Which operators carry a lower bound: 6 electrons in 5 orbitals of ketene with its C1–C2 bond stretched to 1.80 Å

Ketene (C₂H₂O, SMILES C=C=O, with its heavy atoms numbered from the left), with its C1–C2 bond stretched from 1.29 to 1.80 Å. It lies in the yz plane. Bond lengths in Å: C2–O 1.16. We keep 6 electrons in 5 localized RHF/cc-pVDZ orbitals, and freeze the other 16. Filled in the mean field: 1 = πx(C2–O), 2 = πy(C2–O), 3 = σ(C1–C2). Empty: 4 = πy*(C2–O), 5 = πx*(C1–C2–O).

Let a_p and b_p remove an up and a down electron from orbital p, and E_pq = a_p†a_q + b_p†b_q. Then H = Σ h_pq E_pq + ½ Σ (pq|rs) (E_pq E_rs − δ_qr E_ps) is defined by these rounded integrals, with h_pq = h_qp and (pq|rs) = (qp|rs) = (rs|pq). Any others are set to zero. That can drop small repulsion integrals, apart from their mean field, which we add to h. With that and the rounding, this H is only a model of the active space. Energies are in millihartree.
h11 = −3130, h22 = −3113, h33 = −2684, h44 = −2608, h55 = −2413, h15 = −145, h24 = 147
(11|11) = 670, (11|22) = 595, (11|33) = 329, (11|44) = 492, (11|55) = 466, (22|22) = 635, (22|33) = 343, (22|44) = 528, (22|55) = 442, (33|33) = 627, (33|44) = 475, (33|55) = 468, (44|44) = 573, (44|55) = 486, (55|55) = 501
(12|12) = 28, (13|13) = 9, (14|14) = 13, (15|15) = 112, (23|23) = 13, (24|24) = 143, (25|25) = 11, (34|34) = 57, (35|35) = 47, (45|45) = 21
(11|15) = 121, (11|24) = −110, (22|15) = 89, (22|24) = −110, (33|15) = −83, (33|24) = 99, (44|15) = −5, (44|24) = 21, (55|15) = −26, (55|24) = 26
(12|14) = −10, (12|25) = 7, (12|45) = −15, (13|35) = −19, (14|25) = −12, (14|45) = −3, (15|24) = −103, (23|34) = 26, (25|45) = 5

E₀ is the lowest energy of this finite-basis H for 6 electrons with total spin 0. ⟨H⟩ is linear in the moments γ_pq = ⟨E_pq⟩ and Γ(pq|rs) = ⟨E_pq E_rs⟩ − δ_qr γ_ps, the spin-free one- and two-electron reduced density matrices (RDMs). As H is real, we can take the state to be real, with γ_pq = γ_qp and Γ(pq|rs) = Γ(rs|pq) = Γ(qp|sr). Minimizing ⟨H⟩ over all values of the moments that meet a chosen set of necessary conditions is a semidefinite program, and gives a lower bound (the variational 2-RDM method, or bootstrap).

Our operators are the excitations E_pq, the triplet excitations M_pq = √6 b_p†a_q, the singlet pairs S_pq = b_q a_p + b_p a_q, the triplet pairs T_pq = √6 a_q a_p, the hole pairs S† and T†, and c_p = √2 a_p and c†. The square roots only clear fractions. Averaging a state over all directions of its spin leaves γ and Γ unchanged, so we always do so, for trial states too. Then γ and Γ determine the averages of our operators' products. Normal ordering gives
⟨E_pq†E_rs⟩ = δ_pr γ_qs + Γ(qp|rs)
⟨M_pq†M_rs⟩ = 3δ_pr γ_qs − Γ(qp|rs) − 2Γ(qs|rp)
⟨S_pq†S_rs⟩ = Γ(pr|qs) + Γ(ps|qr)
⟨T_pq†T_rs⟩ = Γ(pr|qs) − Γ(ps|qr)
For holes, add 2δ_pq w_rs + 2δ_rs w_pq − δ_ps w_rq − δ_rq w_ps to each Γ(pq|rs), where w = δ − γ.

The N-representability conditions that we impose are:
- Sum rules, two for the number of electrons and one for the total spin: R = Σ γ_pp − 6, R_pq = Σ_r Γ(pq|rr) − 5γ_pq and V_pq = Σ_r Γ(pr|rq) + γ_pq are zero.
- Box bounds: 0 ≤ γ_pp ≤ 2, 0 ≤ Γ(pp|qq) ≤ 4, and any other γ is within ±1 and Γ within ±2.
- ⟨A†A⟩ ≥ 0 for each single operator A above.
- The square O†O has ⟨O†O⟩ ≥ 0 for every real combination O of the operators in a chosen basis, so that their moment matrix ⟨A†B⟩ is positive semidefinite. It has a block for each type of operator, and the constant 1 counts as type E. Complete blocks give the P (S, T), Q (S†, T†) and G (E, M) conditions.

This H is small enough to diagonalize, so we do that first. To make a trial state, we take the main kets of the exact lowest state, and optimize and round their amplitudes. This trial state, which we don't normalize, gives an upper bound. In its kets, pq creates the singlet pair a_p†b_q† + a_q†b_p†, and pp creates a_p†b_p†.
ψ = 200|11 22 33⟩ − 25|11 33 44⟩ − 17|22 33 55⟩ + 13|15 24 33⟩ − 9|11 22 44⟩ − 7|11 22 55⟩ − 6|15 22 33⟩ + 5|11 24 33⟩ − 4|15 33 44⟩ + 4|24 33 55⟩ − 3|12 33 45⟩ − 2|22 33 44⟩ + 2|33 44 55⟩ + |15 22 44⟩
Its energy is U ≈ −11013.345, and its correlation energy, counted from its first ket, is 59. The orbitals hold 1.96, 1.95, 1.99, 0.06 and 0.04 electrons. By the gap we mean U minus the lower bound, and by a gain or loss a rise or fall of the lower bound. We also use E₀ to judge our progress and decide when to stop.

We start with all 111 operators in the basis. The bound is then −11016.043, and the gap is 2.698. Adding the T1 and T2 conditions as well, ⟨O†O + OO†⟩ ≥ 0 for every cubic O, would leave 0.463. The question is which of our operators the bound needs, if we let the gap grow to a limit of about 13. Choices are made before rounding, and ties or very near ties are broken arbitrarily. Gains, losses and computed bounds follow from the rounded gaps, so a very small gain or loss shows as zero. Moments, matrix entries, weights and other diagnostics are each rounded from unrounded values, so they can disagree in the last digits, or show as zero when small. Numbers are computed in floating point unless they are called proved. Proved bounds are rounded outwards, and the windows between them come from the printed numbers, as do percentages. By the minimizer we mean the optimal moments, taken near their analytic centre if they aren't unique.

Leaving aside the smallest blocks:
block | operators | gap without it | gap with no other block
E | 26 | 125.2 | 50.0
M | 25 | 3.23 | 673
S | 15 | 3.50 | 2253
S† | 15 | 9.51 | 2024
T | 10 | 2.698 | 5112
T† | 10 | 3.59 | 5093

The dual solution is a certificate: it writes ⟨H⟩ as the bound plus nonnegative terms, such as weighted squares. A term's slack is its value in ψ, so the slacks add up to the gap and show where the bound, or ψ, falls short. In a tight certificate, an operator's square can therefore have a large weight only if the operator nearly annihilates ψ. A certificate's split into squares isn't unique, so squares that we quote in different places can come from different splits.

These are some of the certificate's main squares:
weight | operator | slack
234 | S33† + 0.06 S44† + 0.05 S24† + 0.05 S55† + … | 0.24
230 | E24 − 0.6 E11 − 0.58 E15 + 2.24 + … | 1.11
130 | M44 + 0.98 M22 + 0.96 M55 + 0.96 M11 + … | 0.01
127 | E15 + 0.32 E22 + 0.28 E11 − 1.15 + … | 0.22
50 | S22† − 0.36 S24† + 0.12 S44† + 0.04 S15† + … | 0.05
21 | M15 − 0.9 M24 − 0.5 M11 − 0.41 M22 + … | 0.07
To see why S33† and S44† go together, note that S33†|11 22 44⟩ = S44†|11 22 33⟩. These kets have amplitudes −9 and 200 in ψ, so they cancel in S33† + 0.045 S44†. Its square averages to 0.0048 in ψ, against 0.013 for S33† alone.
Since E24 puts an electron into the nearly full πy(C2–O), it nearly annihilates ψ, and its square averages to only 0.075 there.
The sum M22 + M44 is √6 times the spin-lowering operator of πy(C2–O) and πy*(C2–O) together, whose spins largely cancel: its square averages to 0.0051 in ψ, against 0.068 for M44 alone.

We first remove the whole of blocks T, c and c†, which leaves a gap of 2.698. We then try removing each operator in turn, and drop E13, E23, E31, E32, E33, E34, E35, E43, E53, M12, M13, M14, M21, M23, M25, M31, M32, M33, M34, M35, M41, M43, M45, M52, M53, M54, S12, S13, S14, S23, S25, S34, S35, S45, S13†, S23†, S34†, S35†, T13†, T23†, T34† and T35†, which add little. That leaves a gap of 2.702. From here we remove one operator at a time. Removing an operator is like adding an infinite ε to its diagonal entry in the moment matrix. As ε grows, the bound falls at the rate Z, the operator's diagonal entry in the certificate's Gram matrix. But Z shrinks as other operators take over, at first over the range r = −Z/(dZ/dε). So Zr is a rough guide to the loss. It is usually too low, and far too low if the others can't take over fully. One extra solve gives Z and r for every operator, from the interior-point solver's Hessian on the central path at a barrier weight of gap/200. The first time, we try every removal by solving again. After that we try the four with the least Zr, five at random, and those that lost least when last tried. We take the one that loses least, and the tables show it with a random sample of the others that we tried.

With 49 operators left, the gap is 2.702. We try 49 removals, and show 6.
operator | Z | r | Zr | loss
E41 | 0.028 | 1.2 | 0.034 | 0.054
M11 | 80 | 0.0012 | 0.10 | 0.217
M44 | 81 | 0.0010 | 0.081 | 0.065
S15 | 1.3 | 0.029 | 0.038 | 0.049
S24† | 9.3 | 0.036 | 0.33 | 9.13
S25† | 2.1 | 0.021 | 0.044 | 0.071
We remove S15, which takes a singlet pair from πx(C2–O) and πx*(C1–C2–O).

With 48 operators left, the gap is 2.751. We try 10 removals, and show 9.
operator | Z | r | Zr | loss
E41 | 0.028 | 1.2 | 0.034 | 0.055
E45 | 19 | 0.0064 | 0.12 | 0.74
E52 | 0.031 | 1.1 | 0.034 | 0.059
S11 | 0.13 | 1.4 | 0.18 | 0.44
S24 | 1.5 | 0.029 | 0.044 | 0.066
S11† | 63 | 0.034 | 2.1 | 11.20
S12† | 95 | 0.042 | 4.0 | 0.99
S25† | 2.4 | 0.022 | 0.053 | 0.085
T25† | 19 | 0.034 | 0.65 | 0.27
We remove E41, which moves an electron from πx(C2–O) to πy*(C2–O).
The new minimizer has Γ(25|52) = −0.040 (−0.034 in ψ; coefficient 11 in ⟨H⟩, counting every term with this moment) and Γ(14|52) = 0.005 (0.001 in ψ; coefficient −24 in ⟨H⟩). For A = E25, B = E14, C = E45 and D = E41,
⟨A†A⟩ = γ55 + Γ(25|52) = 0.00562
⟨A†B⟩ = Γ(14|52) = 0.00509, ⟨B†B⟩ = γ44 + Γ(14|41) = 0.0084
⟨A†C⟩ = Γ(25|54) = 0.0084, ⟨B†C⟩ = Γ(14|54) = 0.0013, ⟨C†C⟩ = γ55 + Γ(45|54) = 0.038
⟨A†D⟩ = Γ(14|25) = −0.081, ⟨B†D⟩ = Γ(14|14) = −0.021, ⟨C†D⟩ = γ15 + Γ(14|45) = −0.046, ⟨D†D⟩ = γ11 + Γ(14|41) = 1.91
So O = A − 0.5B − 0.2C + 0.03D has ⟨O†O⟩ = −0.00091, against 0.0023 in ψ.

With 47 operators left, the gap is 2.806. We try 9 removals, and show 6.
operator | Z | r | Zr | loss
E52 | 0.035 | 1.1 | 0.039 | 0.062
E55 | 16 | 0.025 | 0.40 | 16.51
M44 | 86 | 0.0012 | 0.10 | 0.084
S55 | 10 | 0.020 | 0.20 | 0.82
S14† | 5.0 | 0.011 | 0.055 | 0.150
S25† | 2.6 | 0.020 | 0.052 | 0.094
We remove E52, which moves an electron from πy(C2–O) to πx*(C1–C2–O).
The new minimizer has Γ(14|52) = 0.005 (0.001 in ψ; coefficient −24 in ⟨H⟩) and Γ(14|41) = −0.0546 (−0.0514 in ψ; coefficient 13 in ⟨H⟩). For A = E14, B = E25, C = E54 and D = E52,
⟨A†A⟩ = γ44 + Γ(14|41) = 0.00712
⟨A†B⟩ = Γ(14|52) = 0.00516, ⟨B†B⟩ = γ55 + Γ(25|52) = 0.0058
⟨A†C⟩ = Γ(14|45) = −0.0089, ⟨B†C⟩ = Γ(25|45) = −0.0001, ⟨C†C⟩ = γ44 + Γ(45|54) = 0.055
⟨A†D⟩ = Γ(14|25) = −0.0840, ⟨B†D⟩ = Γ(25|25) = −0.017, ⟨C†D⟩ = γ24 + Γ(25|54) = 0.038, ⟨D†D⟩ = γ22 + Γ(25|52) = 1.90
So O = A − 0.7B + 0.1C + 0.04D has ⟨O†O⟩ = −0.00090, against 0.0029 in ψ.

With 46 operators left, the gap is 2.868. We try 10 removals, and show 8.
operator | Z | r | Zr | loss
E25 | 37 | 0.018 | 0.67 | 0.98
M42 | 0.30 | 0.93 | 0.28 | 0.43
M55 | 86 | 0.0015 | 0.13 | 0.24
S24 | 1.6 | 0.029 | 0.046 | 0.073
S25† | 2.7 | 0.017 | 0.046 | 0.096
S45† | 0.79 | 1.3 | 1.0 | 0.90
T15† | 45 | 0.0013 | 0.059 | 0.58
T24† | 51 | 0.0011 | 0.056 | 0.58
We remove S24, which takes a singlet pair from πy(C2–O) and πy*(C2–O).
The new minimizer has Γ(24|24) = −0.256 (−0.237 in ψ; coefficient 143 in ⟨H⟩). For A = S44, B = S24, C = S22 and D = S33,
⟨A†A⟩ = 2Γ(44|44) = 0.0783
⟨A†B⟩ = 2Γ(24|44) = −0.0261, ⟨B†B⟩ = Γ(22|44) + Γ(24|42) = 0.042
⟨A†C⟩ = 2Γ(24|24) = −0.513, ⟨B†C⟩ = 2Γ(22|24) = 0.084, ⟨C†C⟩ = 2Γ(22|22) = 3.85
⟨A†D⟩ = 2Γ(34|34) = −0.195, ⟨B†D⟩ = 2Γ(23|43) = 0.00, ⟨C†D⟩ = 2Γ(23|23) = 0.03, ⟨D†D⟩ = 2Γ(33|33) = 3.98
So O = A + 0.3B + 0.13C + 0.05D has ⟨O†O⟩ = −0.0045, against 0.0026 in ψ.

With 45 operators left, the gap is 2.941. We try 10 removals, and show 8.
operator | Z | r | Zr | loss
1 | 1228 | 0.0042 | 5.2 | 20.56
E14 | 31 | 0.017 | 0.53 | 1.56
E51 | 9.0 | 2.1 | 19 | 33.2
S14† | 6.5 | 0.011 | 0.072 | 0.18
S25† | 2.4 | 0.014 | 0.034 | 0.07
S45† | 0.78 | 1.2 | 0.94 | 0.87
T15† | 43 | 0.0013 | 0.056 | 0.56
T24† | 50 | 0.0011 | 0.055 | 0.56
We remove S25†, which puts a singlet pair into πy(C2–O) and πx*(C1–C2–O). That makes the constant matter more: its loss rises from 20.56 to 34.9.
The new minimizer has this moment matrix. For A = S12†, B = S25† and C = S45†,
⟨A†A⟩ = 2 − γ11 − γ22 + Γ(11|22) + Γ(12|21) = 0.0177
⟨A†B⟩ = −γ15 + Γ(12|25) + Γ(15|22) = −0.0156, ⟨B†B⟩ = 2 − γ22 − γ55 + Γ(22|55) + Γ(25|52) = 0.037
⟨A†C⟩ = Γ(14|25) + Γ(15|24) = 0.179, ⟨B†C⟩ = −γ24 + Γ(24|55) + Γ(25|54) = −0.038, ⟨C†C⟩ = 2 − γ44 − γ55 + Γ(44|55) + Γ(45|54) = 1.92
So O = A + 0.3B − 0.1C has ⟨O†O⟩ = −0.0027, against 0.00093 in ψ.

With 44 operators left, the gap is 3.01. We try 14 removals, and show 8.
operator | Z | r | Zr | loss
E12 | 11 | 0.0055 | 0.061 | 0.21
E54 | 7.5 | 0.0091 | 0.068 | 2.11
M22 | 95 | 0.0028 | 0.27 | 0.83
M55 | 85 | 0.0021 | 0.18 | 0.23
S14† | 6.0 | 0.033 | 0.20 | 0.33
S45† | 0.74 | 1.3 | 1.0 | 0.80
T15† | 44 | 0.0013 | 0.057 | 0.50
T24† | 47 | 0.0012 | 0.056 | 0.50
We remove E12, which moves an electron from πy(C2–O) to πx(C2–O).
The new minimizer has Γ(25|45) = −0.009 (0.000 in ψ; coefficient 10 in ⟨H⟩) and Γ(12|45) = 0.046 (0.040 in ψ; coefficient −30 in ⟨H⟩). For A = E25, B = E12, C = E54 and D = E45,
⟨A†A⟩ = γ55 + Γ(25|52) = 0.0055
⟨A†B⟩ = Γ(12|52) = 0.0004, ⟨B†B⟩ = γ22 + Γ(12|21) = 0.039
⟨A†C⟩ = Γ(25|45) = −0.0090, ⟨B†C⟩ = Γ(12|45) = 0.0464, ⟨C†C⟩ = γ44 + Γ(45|54) = 0.058
⟨A†D⟩ = Γ(25|54) = 0.008, ⟨B†D⟩ = Γ(12|54) = 0.004, ⟨C†D⟩ = Γ(45|45) = 0.012, ⟨D†D⟩ = γ55 + Γ(45|54) = 0.04
So O = A − 0.9B + 0.8C − 0.3D has ⟨O†O⟩ = −0.013, against 0.0061 in ψ.

With 43 operators left, the gap is 3.22. We try 12 removals, and show 8.
operator | Z | r | Zr | loss
E21 | 12 | 0.011 | 0.13 | 0.21
E24 | 225 | 0.19 | 43 | 72.3
E42 | 12 | 2.2 | 26 | 44.3
M55 | 91 | 0.0019 | 0.17 | 0.20
S14† | 7.2 | 0.038 | 0.27 | 0.44
S45† | 0.87 | 1.5 | 1.3 | 1.15
T15† | 44 | 0.0010 | 0.044 | 0.81
T24† | 41 | 0.0010 | 0.041 | 0.81
We remove M55, which flips the spin in πx*(C1–C2–O). That makes the constant matter more: its loss rises from 40.7 to 108.0.
The new minimizer has Γ(22|55) = 0.072 (0.058 in ψ) and Γ(44|44) = 0.040 (0.036 in ψ). For A = M44, B = M22, C = M55 and D = M11,
⟨A†A⟩ = 3γ44 − 3Γ(44|44) = 0.0613
⟨A†B⟩ = −Γ(22|44) − 2Γ(24|42) = −0.0601, ⟨B†B⟩ = 3γ22 − 3Γ(22|22) = 0.0621
⟨A†C⟩ = −Γ(44|55) − 2Γ(45|54) = −0.0343, ⟨B†C⟩ = −Γ(22|55) − 2Γ(25|52) = 0.0147, ⟨C†C⟩ = 3γ55 − 3Γ(55|55) = 0.082
⟨A†D⟩ = −Γ(11|44) − 2Γ(14|41) = 0.0251, ⟨B†D⟩ = −Γ(11|22) − 2Γ(12|21) = −0.0180, ⟨C†D⟩ = −Γ(11|55) − 2Γ(15|51) = −0.062, ⟨D†D⟩ = 3γ11 − 3Γ(11|11) = 0.064
So O = A + 0.9B + 0.5C + 0.3D has ⟨O†O⟩ = −0.0046, against 0.0044 in ψ.

With 42 operators left, the gap is 3.42. We try 12 removals, and show 8.
operator | Z | r | Zr | loss
E54 | 2.6 | 0.054 | 0.14 | 2.02
M24 | 10 | 0.011 | 0.11 | 0.55
M44 | 4.9 | 0.012 | 0.059 | 0.17
S55 | 11 | 0.016 | 0.18 | 1.02
S24† | 11 | 0.045 | 0.50 | 104.9
T14† | 26 | 0.026 | 0.68 | 0.27
T15† | 40 | 0.0012 | 0.048 | 0.93
T24† | 39 | 0.0012 | 0.047 | 0.93
We remove M44, which flips the spin in πy*(C2–O).
The new minimizer has Γ(12|25) = 0.034 (0.046 in ψ; coefficient 14 in ⟨H⟩) and Γ(14|45) = −0.021 (−0.010 in ψ; coefficient −6 in ⟨H⟩). For A = M15, B = M22, C = M44 and D = M51,
⟨A†A⟩ = 3γ55 − 2Γ(11|55) − Γ(15|51) = 0.066
⟨A†B⟩ = −2Γ(12|25) − Γ(15|22) = 0.018, ⟨B†B⟩ = 3γ22 − 3Γ(22|22) = 0.060
⟨A†C⟩ = −2Γ(14|45) − Γ(15|44) = 0.018, ⟨B†C⟩ = −Γ(22|44) − 2Γ(24|42) = −0.060, ⟨C†C⟩ = 3γ44 − 3Γ(44|44) = 0.065
⟨A†D⟩ = −3Γ(15|15) = 0.56, ⟨B†D⟩ = −2Γ(12|25) − Γ(15|22) = 0.02, ⟨C†D⟩ = −2Γ(14|45) − Γ(15|44) = 0.02, ⟨D†D⟩ = 3γ11 − 2Γ(11|55) − Γ(15|51) = 5.80
So O = A − 0.9B − 0.9C − 0.1D has ⟨O†O⟩ = −0.042, against 0.013 in ψ.

With 41 operators left, the gap is 3.59. We try 10 removals, and show 7.
operator | Z | r | Zr | loss
E21 | 11 | 0.016 | 0.18 | 0.39
M11 | 3.1 | 0.052 | 0.16 | 0.21
M22 | 5.7 | 0.067 | 0.38 | 0.66
M42 | 0.19 | 1.0 | 0.19 | 0.47
S11 | 0.12 | 1.6 | 0.19 | 0.39
T15† | 38 | 0.0014 | 0.053 | 0.88
T24† | 42 | 0.0013 | 0.055 | 0.88
We remove M11, which flips the spin in πx(C2–O).
The new minimizer has Γ(12|25) = 0.029 (0.046 in ψ; coefficient 14 in ⟨H⟩) and γ15 = −0.030 (−0.036 in ψ; coefficient −290 in ⟨H⟩). For A = M15, B = M11, C = M22 and D = M51,
⟨A†A⟩ = 3γ55 − 2Γ(11|55) − Γ(15|51) = 0.063
⟨A†B⟩ = 3γ15 − 3Γ(11|15) = 0.039, ⟨B†B⟩ = 3γ11 − 3Γ(11|11) = 0.061
⟨A†C⟩ = −2Γ(12|25) − Γ(15|22) = 0.025, ⟨B†C⟩ = −Γ(11|22) − 2Γ(12|21) = −0.015, ⟨C†C⟩ = 3γ22 − 3Γ(22|22) = 0.062
⟨A†D⟩ = −3Γ(15|15) = 0.555, ⟨B†D⟩ = −3Γ(11|15) = 0.13, ⟨C†D⟩ = −2Γ(12|25) − Γ(15|22) = 0.03, ⟨D†D⟩ = 3γ11 − 2Γ(11|55) − Γ(15|51) = 5.79
So O = A − 0.5B − 0.4C − 0.1D has ⟨O†O⟩ = −0.015, against 0.015 in ψ.

With 40 operators left, the gap is 3.80. We try 11 removals, and show 7.
operator | Z | r | Zr | loss
E55 | 22 | 0.11 | 2.4 | 303
M22 | 5.5 | 0.067 | 0.37 | 0.59
S11 | 0.13 | 1.6 | 0.21 | 0.44
S22 | 0.24 | 1.1 | 0.26 | 0.60
S33 | 0.10 | 1.9 | 0.19 | 0.28
T15† | 37 | 0.0016 | 0.059 | 0.96
T25† | 20 | 0.064 | 1.3 | 0.55
We remove S33, which takes a singlet pair from σ(C1–C2).

With 39 operators left, the gap is 4.08. We try 17 removals, and show 6.
operator | Z | r | Zr | loss
M15 | 16 | 0.044 | 0.70 | 1.41
M22 | 5.6 | 0.066 | 0.37 | 0.61
S11 | 0.12 | 1.7 | 0.20 | 0.44
S22 | 0.19 | 1.3 | 0.25 | 0.56
S55† | 1.2 | 5.5 | 6.6 | 94.0
T12† | 48 | 0.038 | 1.8 | 0.65
We remove S11, which takes a singlet pair from πx(C2–O).

With 38 operators left, the gap is 4.52. We try 11 removals, and show 7.
operator | Z | r | Zr | loss
E15 | 196 | 0.17 | 33 | 99.2
E21 | 11 | 0.021 | 0.23 | 0.53
E24 | 223 | 0.32 | 71 | 108.2
M42 | 0.19 | 1.4 | 0.27 | 0.57
S22 | 0.22 | 1.3 | 0.29 | 0.49
S33† | 216 | 0.24 | 52 | 426
T15† | 33 | 0.0019 | 0.063 | 0.57
We remove S22, which takes a singlet pair from πy(C2–O).

Next we remove these, with the gap after each: S44 → 5.02; S55 → 5.02.

With 35 operators left, the gap is 5.02. We try 10 removals, and show 8.
operator | Z | r | Zr | loss
E54 | 11 | 0.19 | 2.1 | 35.3
M22 | 7.3 | 0.072 | 0.53 | 0.88
M42 | 0.34 | 1.5 | 0.51 | 1.01
S24† | 6.2 | 0.057 | 0.35 | 104.7
S55† | 1.3 | 5.3 | 6.9 | 115.1
T15† | 22 | 0.0023 | 0.051 | 0.08
T24† | 22 | 0.0024 | 0.053 | 0.08
T45† | 0.23 | 2.4 | 0.55 | 0.54
We remove T15†, which puts a triplet pair into πx(C2–O) and πx*(C1–C2–O). That makes E21 matter more: its loss rises from 1.06 to 1.68.

Next we remove these, with the gap after each: T24† → 5.10; T14† → 5.47; T25† → 5.60; T12† → 5.82; T45† → 5.82.

With 29 operators left, the gap is 5.82. We try 9 removals, and show 7.
operator | Z | r | Zr | loss
E54 | 10 | 0.15 | 1.5 | 36.3
M22 | 5.4 | 0.074 | 0.40 | 0.79
M42 | 0.41 | 1.9 | 0.78 | 1.09
M51 | 0.27 | 2.7 | 0.73 | 1.10
S11† | 72 | 0.10 | 7.2 | 102.2
S24† | 7.7 | 0.049 | 0.38 | 104.8
S45† | 0.81 | 1.7 | 1.4 | 2.17
We remove M22, which flips the spin in πy(C2–O).

Next we remove these, with the gap after each: M51 → 7.31; M15 → 7.65.

With 26 operators left, the gap is 7.65. We try 12 removals, and show 8.
operator | Z | r | Zr | loss
E21 | 19 | 0.16 | 3.0 | 163.2
E44 | 49 | 0.043 | 2.1 | 207.1
E54 | 18 | 0.12 | 2.2 | 34.8
M24 | 20 | 0.057 | 1.1 | 0.63
M42 | 0.42 | 1.7 | 0.71 | 0.63
S12† | 144 | 0.15 | 22 | 198.5
S14† | 34 | 0.0077 | 0.26 | 145.1
S15† | 14 | 0.074 | 1.0 | 106.2
We remove M24, which moves an electron from πy*(C2–O) to πy(C2–O) and flips its spin.

Next we remove M42, which leaves a gap of 8.28.

Every removal that we try now would take the gap past our limit, so we stop. A check of all the removals shows that the cheapest, of E14, would raise it to 16.78. We end with these 24 operators, for which the bound is −11021.63 and the gap is 8.28:
Block E: all but E12, E13, E23, E31, E32, E33, E34, E35, E41, E43, E52 and E53
Block S†: all but S13†, S23†, S25†, S34† and S35†

Losses don't add. Two operators that can stand in for each other lose more together than the sum, and two that need each other lose less. We try a random 40 of the 205 pairs that share an orbital or a block. These are the three that lose most relative to the sum, the two that lose least, and three more at random:
A | B | without A | without B | without both
E21 | E45 | 163.9 | 172.0 | 275.8
E24 | E42 | 394 | 58.3 | 1454
E44 | S14† | 206.6 | 145.2 | 509
E51 | S11† | 38.8 | 107.9 | 354
E51 | S55† | 38.8 | 120.7 | 357
E54 | S15† | 35.3 | 106.3 | 202.1
S11† | S12† | 107.9 | 199.0 | 304
S33† | S44† | 427 | 147.8 | 464

For comparison, a greedy search upwards from an empty basis picks these, with the gap after each: E15, E24 and E42 → 4377; E11 and E33 → 2808; E22 → 2320; the constant → 1510; E51 → 1273; S15†, S24†, S33† and S55† → 825; S44† → 663; S11† and S22† → 420; S12†, S14†, S25† and S45† → 123.7; E44 → 68.7; S44 and S55 → 42.5; E14 and E25 → 30.6.

For a proof in whole numbers, we take the conditions that we chose, and leave out operators or split blocks wherever that loses little. We then search for whole numbers near their sum-of-squares certificate for 20⟨H⟩, by lattice reduction and simulated annealing, having found nothing good enough for 2⟨H⟩, 4⟨H⟩ or 10⟨H⟩. Each Gram matrix Z below is given by its lower triangle. It is positive semidefinite, since in Gaussian elimination every pivot is positive, and so Σ Z_AB ⟨A†B⟩ ≥ 0.

1: 35978
E24: 10999 5069
E15: −10453 −1835 4417
E22: −9707 −3003 2736 2647
E11: −8938 −2702 2689 2381 2254
E44: −4988 −1591 1188 1430 1146 990
E55: −3534 −1146 1143 872 967 208 645
E42: 3021 932 −906 −809 −758 −397 −314 258
E51: −2627 −914 708 704 659 342 285 −225 203
Pivots: 35978, 1706, 295, 17, 0.04, 36, 11, 0.03, 0.05

E25: 1827
E14: −207 616
E54: 92 290 412
E21: 520 −200 −267 377
E45: −420 −78 156 −300 356
Pivots: 1827, 593, 255, 2.8, 5.0

S33†: 4318
S11†: 45 2039
S22†: 65 140 1702
S15†: −190 556 70 174
S24†: 260 0 −444 −33 152
S44†: 285 65 249 9 −46 55
S55†: 235 206 55 46 4 27 34
Pivots: 4318, 2039, 1691, 12, 6.7, 0.10, 0.03

S12†: 3327
S14†: −720 1097
S45†: −240 30 18
Pivots: 3327, 941, 0.18

Single squares, with |O|² = O†O: 811|E32|² + 2792|M33|² + 450|S25|² + 191|S13†|² + 136|T35†|² + 626|T24†|² + 1037|T15†|²
Sum rules: −21850 R + 1670 R11 − 3320 R15 + 2141 R22 + 3960 R24 + 4719 R33 + 4781 R44 + 4505 R55 − 1302 V11 − 760 V15 − 1842 V22 + 1040 V24 + 1291 V33 − 151 V44 − 215 V55
Subtract the averages of all these from 20⟨H⟩. For example, these coefficients of 20⟨H⟩ split as follows:
Γ(11|24): −4400 = −6920 (E) − 1440 (S†) + 3960 (sum rules)
Γ(12|21): 560 = 377 (E) + 3327 (S†) − 3144 (sum rules)
Γ(13|31): 180 = 191 (single squares) − 11 (sum rules)
Γ(15|15): 2240 = 1416 (E) + 824 (S†)
Γ(15|22): 3560 = 6880 (E) − 3320 (sum rules)
Γ(15|24): −4120 = −3640 (E) − 480 (S†)
Γ(15|42): −4120 = −4120 (E)
Γ(23|32): 260 = 811 (single squares) − 551 (sum rules)
Γ(24|24): 2860 = 1864 (E) + 996 (S†)
The remainder is −220382 − 31γ33 + 7Γ(55|55), which by the box bounds is at least −220444.
So E₀ ≥ −220444/20. The computed bound was −11021.63, so this shorter proof gives up 0.57.

With the trial state, we have proved −11022.20 ≤ E₀ ≤ −11013.34, a window of 8.86, or 15% of ψ's correlation energy. Our earlier diagonalization gave E₀ ≈ −11013.75, so the lower bound is off by 8.45 and the upper by 0.41.